A ring of 11 squares around 1/2 of a flux quantum

A B C D
E F ○ G
H I J K

A flux f = 1/2 threads the hole ○, and the lettered unit squares are field-free, with Neumann walls. Bound the lowest eigenvalue λ₁ of the continuum magnetic Laplacian.

Bounds, including those on the difference between two levels, are rounded outwards (lower ones down, upper ones up). Gaps and that difference come from the printed bounds.

For an upper bound, let ψ have constant modulus, and let its phase change only across the strips from the hole to the outside: C, G and J of length 1; EF of length 2. They add like resistors, to Σ1/length = 7/2, so λ₁ ≤ π²/(11×7/2) ≤ 0.257.

From below, split ψ into its means on the squares and a remainder, which costs at least π². That gives 1/λ₁ ≤ 1/a + 1/π², where a is the lowest level of the squares' graph Laplacian, with the phase π on IJ. Less 0.087, that matrix has these Gaussian pivots:

square | neighbours | diagonal | pivot
A | B E | 1.913 | 1.913
B | A C F | 2.913 | 2.390
C | B D | 1.913 | 1.495
D | C G | 1.913 | 1.244
E | A F H | 2.913 | 2.227
F | B E I | 2.913 | 1.541
G | D K | 1.913 | 1.047
H | E I | 1.913 | 1.212
I | F H J | 2.913 | 0.582
J | I K | 1.913 | 0.195
K | G J | 1.913 | 0.0040

All 11 are positive, so a > 0.087 and λ₁ ≥ 0.0862. On Crouzeix–Raviart triangles of diameter h:

h | edges | Liu's bound | linear Ritz | gap/Ritz | time
1 | 75 | 0.097 | 0.125 | 22% | 10 ms
1/2 | 282 | 0.103 | 0.115 | 10% | 20 ms
1/4 | 1092 | 0.1067 | 0.1111 | 4.0% | 50 ms
1/8 | 4296 | 0.1079 | 0.1097 | 1.6% | 0.2 s

Given Liu's bound on a higher level, Lehmann–Goerisch with quartic elements encloses two.

f | graph bound | given | λ₁ | λ₂ | strips' bound
1/16 | 0.00189 | λ₃ ≥ 0.806 | 0.002400 to 0.002401 | 0.4597 to 0.4598 | π²/2464 ≤ 0.00401
1/8 | 0.00759 | λ₃ ≥ 0.841 | 0.009553 to 0.009554 | 0.4302 to 0.4303 | π²/616 ≤ 0.0161
1/4 | 0.0296 | λ₃ ≥ 0.945 | 0.03733 to 0.03734 | 0.3475 to 0.3476 | π²/154 ≤ 0.0641
3/8 | 0.0626 | λ₃ ≥ 1.06 | 0.07888 to 0.07889 | 0.2653 to 0.2654 | 9π²/616 ≤ 0.145
7/16 | 0.0786 | λ₃ ≥ 1.1 | 0.09925 to 0.09926 | 0.2341 to 0.2342 | 7π²/352 ≤ 0.197
1/2 | 0.0862 | λ₃ ≥ 1.12 | 0.1087 to 0.1088 | 0.2209 to 0.2210 | 2π²/77 ≤ 0.257

At f = 1/2 they avoid crossing by 0.112 to 0.113, and the lower quartic state has these probabilities, in percent and uncertified:

15.6 12.2  5.9  1.7
15.8 13.2    ○  0.2
15.6 12.2  5.9  1.7